Delsarte–Yudin bounds for 9 particles on the sphere S³ with the attractive–repulsive power law r⁴ − 2r³

N = 9 classical particles lie on the unit sphere in ℝ⁴, and r is the chord between two. The energy E sums r⁴ − 2r³ over all 36 pairs, and E₀ is its minimum. Particles may coincide.

Bounds, including those on the energy's second difference in N, are rounded outwards (lower ones down, upper ones up). Gaps and the slack on the trial come from the printed bounds, and shares of the slack are rounded so that they add up.

Write r⁴ − 2r³ as f(t), with t = x·y = 1 − r²/2. The zonal polynomials of S³ are P₁ = t, P₂ = (4t² − 1)/3, P₃ = 2t³ − t, P₄ = (16t⁴ − 12t² + 1)/5, P₅ = (16t⁵ − 16t³ + 3t)/3, … By the addition theorem, each structure factor S_k = 1 + (2/9) Σ_pairs P_k(t) is a sum of squares. For h = Σ c_k P_k,
E = 40.5 c₀ − 4.5 h(1) + Σ_pairs (f − h) + 4.5 Σ_(k≥1) c_k S_k,
so E₀ ≥ 40.5 c₀ − 4.5 h(1) if h ≤ f and c₁, c₂, … ≥ 0. Numerically f = −1.21 + 0.278 P₁ + 1.31 P₂ − 0.232 P₃ − 0.0724 P₄ − 0.0306 P₅ − 0.0154 P₆ + … The negative P₃ term rules out h = f.

Linear programs find h, and interval arithmetic proves h ≤ f. The dual optimum (uncertified) gives a particle w partners at each contact point t, and its first negative S_k shows the least degree worth trying next.
degree | t (w) with w ≥ 0.01 | f(t) | lower bound | next S_k ≤ −0.002 (k ≤ 20) | seconds
1 | −0.125 (8) | −1.688 | −60.76 | S₂ = −1.5 | 0.07
2 | −0.25 (7.2), 1 (0.8) | −1.656, 0 | −53.645 | – | 0.07

The best of 300 descents puts the particles on 5 sites, to within r = 0.02: 4 sites holding 2 and 1 site holding 1. Pairs of sites lie at t = −0.314 (×4), −0.202 (×6). Its S_k start 0.25, 0.042, 3.3, 2.5, 0.74, 1.9. Its verified energy gives −53.645 ≤ E₀ ≤ −53.126. Random positions average −43.508, so the correlation energy (the amount that the upper bound saves) is 9.618. Relative to the correlation energy, the gap is 79% at degree 1 and 5.4% at 2.

A short certificate is exactly
h = −1.326 + 0.22 P₁ + 1.1 P₂,
with h ≤ f proved on 14 subintervals. It has h(1) = −0.006 against f(1) = 0, so E₀ ≥ −53.676. Its slack on the trial is 0.550. From unrounded values, the S_k supply 83.6% of that, including S₁ (45.7%) and S₂ (37.9%). The table shares out the rest, assigning the trial's pairs to the nearest local minimum of f − h.
t | P₁, P₂ | f | h | pairs | share of slack
−0.25 | −0.25, −0.25 | −1.656 | −1.656 | 32 | 12.0%
1 | 1, 1 | 0 | −0.006 | 4 | 4.4%

The same h gives E₀ ≥ −0.663N² + 0.003N for every N.
N | lower | trial's sites × occupancy | upper
7 | −32.466 | 2×2 + 3×1 | −31.584
8 | −42.408 | 3×2 + 2×1 | −41.561
9 | −53.676 | 4×2 + 1×1 | −53.126
10 | −66.2700 | 5×2 | −66.2277
11 | −80.190 | 1×3 + 4×2 | −79.552
With the best bounds for 9, this puts E₀(10) − 2E₀(9) + E₀(8) between −2.5 and −0.4.

Must particles come close? If all pairs have r ≥ r₀, h ≤ f is only needed there, and degree 20 gives E ≥ −53.465 for r₀ = 0.2, E ≥ −53.283 for r₀ = 0.3 and E ≥ −53.063 for r₀ = 0.4. The last exceeds the upper bound, so every ground state has a pair with r < 0.4.